The one-dimensional exponential model of [He–He–He–H]³⁺

Four electrons on a continuous line repel by w(r) = exp(−r/2), in atomic units. Fixed nuclei of charges 2, 2, 2 and 1 at x = −4.75, −0.75, 2.25 and 4.75 attract each with v(x) = −2 exp(−|x + 4.75|/2) − 2 exp(−|x + 0.75|/2) − 2 exp(−|x − 2.25|/2) − exp(−|x − 4.75|/2). E is the lowest singlet, and E′ the lowest triplet. Nuclear repulsion is not included.

Bounds, including those on v and orbital energies, are rounded outwards (lower ones down, upper ones up). Gaps come from the printed numbers.

Cutting the line at ±11 with Neumann conditions can only lower E, and v ≥ −0.103 outside. With one, two, three or four electrons out there, their repulsion dropped and the rest bounded as below, the energy is at least −5.629 − 0.103 = −5.732, −4.118 − 2 × 0.103 = −4.324, −2.266 − 3 × 0.103 = −2.575 or −4 × 0.103 = −0.412. So a lower bound for |x| < 11 holds on the whole line, up to −5.732.

At the nuclei, v(−4.75) = −2 − 2 exp(−2) − 2 exp(−3.5) − exp(−4.75) = −2.340, v(−0.75) = −2 exp(−2) − 2 − 2 exp(−1.5) − exp(−2.75) = −2.781, v(2.25) = −2 exp(−3.5) − 2 exp(−1.5) − 2 − exp(−1.25) = −2.793 and v(4.75) = −2 exp(−4.75) − 2 exp(−2.75) − 2 exp(−1.25) − 1 = −1.718. Inside the cuts, orbitals 1 to 5 have energies of at least −2.266, −2.032, −1.717, −1.484, −1.216. Dropping w gives E ≥ −2 × 2.266 − 2 × 2.032 = −8.596.

A preliminary trial state gives E ≤ −6.83. Bazley's inequality w ≥ P[P(w + c)⁻¹P]⁻¹P − c holds for any projection P and shift c > 0. If P keeps the orbital products with energy under the cutoff −6.83 + 6c, all others stay at or above −6.83, and a finite matrix gives the bound. Projected singly, the pairs in the orbitals (1,1,2,2), even or odd under exchange, would trade means for harmonic means:
pair | number | ⟨w⟩ | 1/⟨1/(w + 0.02)⟩ − 0.02
(1,1) even | 1 | 0.518 | 0.379
(1,2) odd | 3 | 0.449 − 0.179 ≈ 0.270 | 0.202
(1,2) even | 1 | 0.449 + 0.179 ≈ 0.628 | 0.506
(2,2) even | 1 | 0.434 | 0.237
First order is about −8.596 + 0.518 + 3 × 0.270 + 0.628 + 0.434 ≈ −6.206. The cutoff −6.71 keeps 47 singlets and gives −6.871. The best trial state's main configurations in the first eight orbitals have these uncertified weights.
orbitals | energy | in that matrix's lowest state | in the best trial state
(1,1,2,3) | −2 × 2.266 − 2.032 − 1.717 = −8.281 | 0.6449 | 0.6450
(1,1,2,2) | −2 × 2.266 − 2 × 2.032 = −8.596 | 0.0804 | 0.0796
(1,2,2,3) | −2.266 − 2 × 2.032 − 1.717 = −8.047 | 0.0778 | 0.0722
(1,1,2,4) | −2 × 2.266 − 2.032 − 1.484 = −8.048 | 0.0661 | 0.0648
(1,2,3,4) | −2.266 − 2.032 − 1.717 − 1.484 = −7.499 | 0.0430 | 0.0429
(1,1,3,5) | −2 × 2.266 − 1.717 − 1.216 = −7.465 | 0.0160 | 0.0189
(1,1,3,4) | −2 × 2.266 − 1.717 − 1.484 = −7.733 | 0.0169 | 0.0175
all others | – | 0.0549 | 0.0591

Rayleigh–Ritz with walls at ±11 gives upper bounds, and gaps are relative to w's effect, 1.75.
c | cutoff | Neumann states | lower | upper | gap | time
0.02 | −6.71 | 47 | −6.871 | −6.835 | 2.1% | 50 ms
0.15 | −5.93 | 132 | −6.851 | −6.838 | 0.74% | 0.11 s
0.3 | −5.03 | 380 | −6.8456 | −6.8410 | 0.26% | 0.15 s
0.5 | −3.83 | 1045 | −6.8438 | −6.8414 | 0.14% | 0.81 s
So −6.8438 ≤ E ≤ −6.8414. Removing electrons in turn (the least spin is lowest, by Lieb–Mattis) leaves [He–He–He–H]⁴⁺ in [−5.62816, −5.62765], costing 1.21324 to 1.21615, then [He–He–He–H]⁵⁺ in [−4.11740, −4.11738], costing 1.51025 to 1.51078, then [He–He–He–H]⁶⁺ in [−2.26538, −2.26537], costing 1.85200 to 1.85203.

The same method encloses the other state.
state | bound without w (inside the cuts) | main orbitals and weight | lower | upper | minus E
lowest triplet | −8.281 | (1,1,2,3), 73% | −6.8252 | −6.8228 | [0.0162, 0.0210]

Moving the four nuclei gives:
spacings | nuclear repulsion | that plus E | E′ − E (≥ 0 by Lieb–Mattis)
3, 2, 1.5 | 4.0622 | [−4.3670, −4.3637] | [0.0990, 0.1055]
3.5, 2.5, 2 | 3.0235 | [−4.5121, −4.5066] | [0.0403, 0.0512]
4, 3, 2.5 | 2.27282 | [−4.5710, −4.5685] | [0.0162, 0.0210]
4.5, 3.5, 3 | 1.7219 | [−4.5971, −4.5924] | [0.0020, 0.0114]
5.5, 4.5, 4 | 1.0053 | [−4.6067, −4.5979] | [0, 0.0095]
The total falls at each step outwards.